Anisotropic three-photon Rabi model with a Kerr term: second level of a sector

A doublet (σz = ±1, σ₊ = σ₋† = |↑⟩⟨↓|) couples to an untruncated oscillator a. In units of a's quantum,
H = a†a + 0.1σz + 0.05a†²a² + 0.2(a³σ₊ + a†³σ₋) + 0.1(a†³σ₊ + a³σ₋).
Enclose the second-lowest eigenvalue E among the states that H connects to |0,↓⟩ (no quanta).

Bounds are rounded outwards (lower ones down, upper ones up). Gaps and percentage errors come from the printed numbers.

a³σ₊ annihilates |0,↓⟩, and a†³σ₊ and a†³σ₋ alternately generate |0,↓⟩, |3,↑⟩, |6,↓⟩, |9,↑⟩, |12,↓⟩, …. In this chain d(n) = ⟨n|H|n⟩ and β(n) = ⟨n−1|H|n⟩², counting sites from 0.
|6j,↓⟩: d(2j) = 6j − 0.1 + 0.05(6j)(6j−1) = 1.8j² + 5.7j − 0.1, β(2j) = 0.04(6j)(6j−1)(6j−2).
|6j+3,↑⟩: d(2j+1) = (6j+3) + 0.1 + 0.05(6j+3)(6j+2) = 1.8j² + 7.5j + 3.4, β(2j+1) = 0.01(6j+3)(6j+2)(6j+1).
Thus d = −0.1, 3.4, 7.4, 12.7, 18.5, 25.6, 33.2, 42.1, … and β = 0, 0.06, 4.8, 5.04, 52.8, 27.3, 195.84, 79.8, ….

For any weight q > 0, a link can lower the energy by at most qψ(n)² + (β/q)ψ(n−1)², by a completed square. So H ≥ diag R, with R(n) = d(n) − q(n) − β(n+1)/q(n+1) and q(0) = 0. For the tail, q(2j) = 0.05(6j)(6j−1) and q(2j+1) = 0.04(6j+3)(6j+2) give
R(2j) = 1.8j² + 5.7j − 0.1 − 0.05(6j)(6j−1) − 0.25(6j+1) = 4.5j − 0.35,
R(2j+1) = 1.8j² + 7.5j + 3.4 − 0.04(6j+3)(6j+2) − 0.8(6j+4) = 0.36j² + 1.5j − 0.04.
Beyond site 7, R(n) ≥ R(9) = 11.72 ≥ x = 2.316, so there the pivots of H − x, eliminated inwards by p(n) = d(n) − x − β(n+1)/p(n+1), are at least q(n). From q(8) = 27.6, rounding down:
p(7): 39.784 − 485.76/27.6 → 22.184
p(6): 30.884 − 79.8/22.184 → 27.286
p(5): 23.284 − 195.84/27.286 → 16.106
p(4): 16.184 − 27.3/16.106 → 14.488
p(3): 10.384 − 52.8/14.488 → 6.739
p(2): 5.084 − 5.04/6.739 → 4.336
p(1): 1.084 − 4.8/4.336 → −0.024
p(0): −2.416 + 0.06/0.024 → 0.084
With one negative pivot, Sylvester's law of inertia allows at most one level below x, so E ≥ 2.316.

Cutting the chain after site 7 can only raise each level (Ritz). At x = 2.318, rounding up:
p(7): 39.782 → 39.782
p(6): 30.882 − 79.8/39.782 → 28.877
p(5): 23.282 − 195.84/28.877 → 16.501
p(4): 16.182 − 27.3/16.501 → 14.528
p(3): 10.382 − 52.8/14.528 → 6.748
p(2): 5.082 − 5.04/6.748 → 4.336
p(1): 1.082 − 4.8/4.336 → −0.025
p(0): −2.418 + 0.06/0.025 → −0.018
Two are negative, so E < 2.318.

Likewise, with more digits and enough sites to converge, for levels 1 to 3:
level | uncoupled | lower | upper
1 | −0.1 | −0.1212 | −0.1211
2 | 3.4 | 2.3175 | 2.3176
3 | 7.4 | 5.9704 | 5.9705
Levels 1 and 2 stay at least 2.43 apart.

Levels 1 to 3 have the mean spacing D ≈ 3.05. Each row is a separate certificate, whose pivots keep more digits than the worked ones.
last site kept | lower (pivots) | upper (chain cut there) | gap/D | time
1 | 0.33 | 3.42 | 1.0 | 5 ms
2 | 1.82 (tail) | 2.46 | 0.21 | 6 ms
4 | 2.307 | 2.326 | 0.0062 | 6 ms
7 | 2.31744 | 2.31767 | 7.5e-5 | 6 ms
9 | 2.3175625 | 2.3175680 | 1.8e-6 | 7 ms
12 | 2.3175650714 | 2.3175650802 | 2.9e-9 | 7 ms
(tail): set by the least R further out.

The uncertified eigenvector's largest weights are 76.8% on |3,↑⟩, 19.6% on |6,↓⟩ and 2.2% on |9,↑⟩, with ⟨a†a⟩ ≈ 3.75 and ⟨σz⟩ ≈ 0.581. Second-order perturbation theory about site 1 gives 3.4 + 0.06/3.5 − 4.8/4 ≈ 2.217, which is too low by 3.3% of D.